The hyperfine ground state of a colour centre with 11 nuclei

A spin 1, S₁, has H = Σ A S₁·I (model values, MHz) with 1 × ¹⁴N (I = 1, A = 50), 1 × ¹³C (I = 1/2, A = 30), 3 × ¹³C (I = 1/2, A = 8), 3 × ¹³C (I = 1/2, A = 3) and 3 × ¹³C (I = 1/2, A = 1). Bound the lowest energy E₀.

Bounds are rounded outwards (lower ones down, upper ones up), term by term in the sums for δ. Errors come from the printed bounds.

E₀ is at least the sum of the minima of H's parts, and for spins a ≤ b a dot product lies between −a(b+1) and ab. Nucleus by nucleus, E₀ ≥ −50×1×(1 + 1) − 30×(1/2)×(1 + 1) − 3×8×(1/2)×(1 + 1) − 3×3×(1/2)×(1 + 1) − 3×1×(1/2)×(1 + 1) = −166.

Call the groups' total spins S₂ to S₆. A star of bonds has no sign problem, so by Perron–Frobenius the ground state has each at its largest size, K = 1 for S₂, 1/2 for S₃, 3×1/2 = 3/2 for S₄, 3×1/2 = 3/2 for S₅ and 3×1/2 = 3/2 for S₆. Lieb–Mattis gives its total spin, S = |1 + 1/2 + 3/2 + 3/2 + 3/2 − 1| = 5. The collinear state gives E₀ ≤ −1×(50×1 + 30×1/2 + 8×3/2 + 3×3/2 + 1×3/2) = −83, and group by group E₀ ≥ −50×1×(1 + 1) − 30×(1/2)×(1 + 1) − 8×1×(3/2 + 1) − 3×1×(3/2 + 1) − 1×1×(3/2 + 1) = −160.

Slice the couplings into nested layers, each with one coupling to a sum of spins S(…):
  20 S₁·S₂ ≥ −20×1×(1 + 1) = −40
  22 S₁·S(2,3) ≥ −22×1×(3/2 + 1) = −55
  5 S₁·S(2,3,4) ≥ −5×1×(3 + 1) = −20
  2 S₁·S(2,3,4,5) ≥ −2×1×(9/2 + 1) = −11
  S₁·S(2…6) ≥ −1×1×(6 + 1) = −7
So E₀ ≥ −133.

Split S₁ into 2 spins 1/2, and minimize each alone. For spin 1/2 and A > 0 the ground state has every group up and the central spin down, mixed with single flip-flops. Its energy is −ΣAK/2 − δ, where the secular equation reads δ = Σ A²K/(2ΣAK + 2δ − A). Here 2ΣAK = 166 and A²K = 50²×1 = 2500, 30²×1/2 = 450, 8²×3/2 = 96, 3²×3/2 = 13.5, 1²×3/2 = 1.5. The right side falls with δ, so upper and lower bounds alternate, starting from half the largest A:
  δ ≤ 25 gives δ ≥ 2500/166 + 450/186 + 96/208 + 13.5/213 + 1.5/215 ≥ 15.06 + 2.41 + 0.46 + 0.06 + 0.006 = 17.996
  δ ≥ 17.996 gives δ ≤ 2500/151.992 + 450/171.992 + 96/193.992 + 13.5/198.992 + 1.5/200.992 ≤ 16.45 + 2.62 + 0.5 + 0.07 + 0.008 = 19.648
  δ ≤ 19.648 gives δ ≥ 2500/155.296 + 450/175.296 + 96/197.296 + 13.5/202.296 + 1.5/204.296 ≥ 16.098 + 2.567 + 0.486 + 0.066 + 0.007 = 19.224
  δ ≥ 19.224 gives δ ≤ 2500/154.448 + 450/174.448 + 96/196.448 + 13.5/201.448 + 1.5/203.448 ≤ 16.187 + 2.58 + 0.489 + 0.068 + 0.008 = 19.332
So E₀ ≥ −2×(166/4 + 19.332) = −121.664.

From above, couple spins of sizes a and b to c (a ⊗ b → c), step by step. In a coupled state Sᵢ acts as gᵢS(X) (projection theorem), with g = 1 at first. Joining X to Y adds the energy G times the product S(X)·S(Y), where G = Σ A gᵢgⱼ over the bonds between them:
  Align S(2,3) to 3/2: g = 1/3 for spin 1/2 and 2/3 for spin 1.
  Align S(4,5,6) to 9/2: g = 1/3.
  S₁ with S(2,3), 1 ⊗ 3/2 → 1/2: product (0.75 − 2 − 3.75)/2 = −2.5, G = 50×(2/3) + 30×(1/3) = 130/3, energy −325/3; g scales by (2 − 2.5)/0.75 = −2/3 and 5/3.
  S(1,2,3) with S(4,5,6), 1/2 ⊗ 9/2 → 5: product (30 − 0.75 − 24.75)/2 = 2.25, G = 8×(−2/3)×(1/3) + 3×(−2/3)×(1/3) + 1×(−2/3)×(1/3) = −8/3, energy −6.
So E₀ ≤ −325/3 − 6 = −343/3, with S = 5.

Diagonalizing 20 states certifies −119.32 ≤ E₀ ≤ −119.31 MHz. Measured from the upper end, and relative to the 36.31 that it gains below the collinear state, the errors are 129% for nuclei, 112% for groups, 38% for layers, 6.5% for δ and 14% for the coupled state. At total Sᶻ = 5, ⟨Sᶻ⟩ ≈ −0.552 for S₁, 0.645 for S₂, 0.424 for S₃, 1.485 for S₄, 1.498 for S₅ and 1.500 for S₆.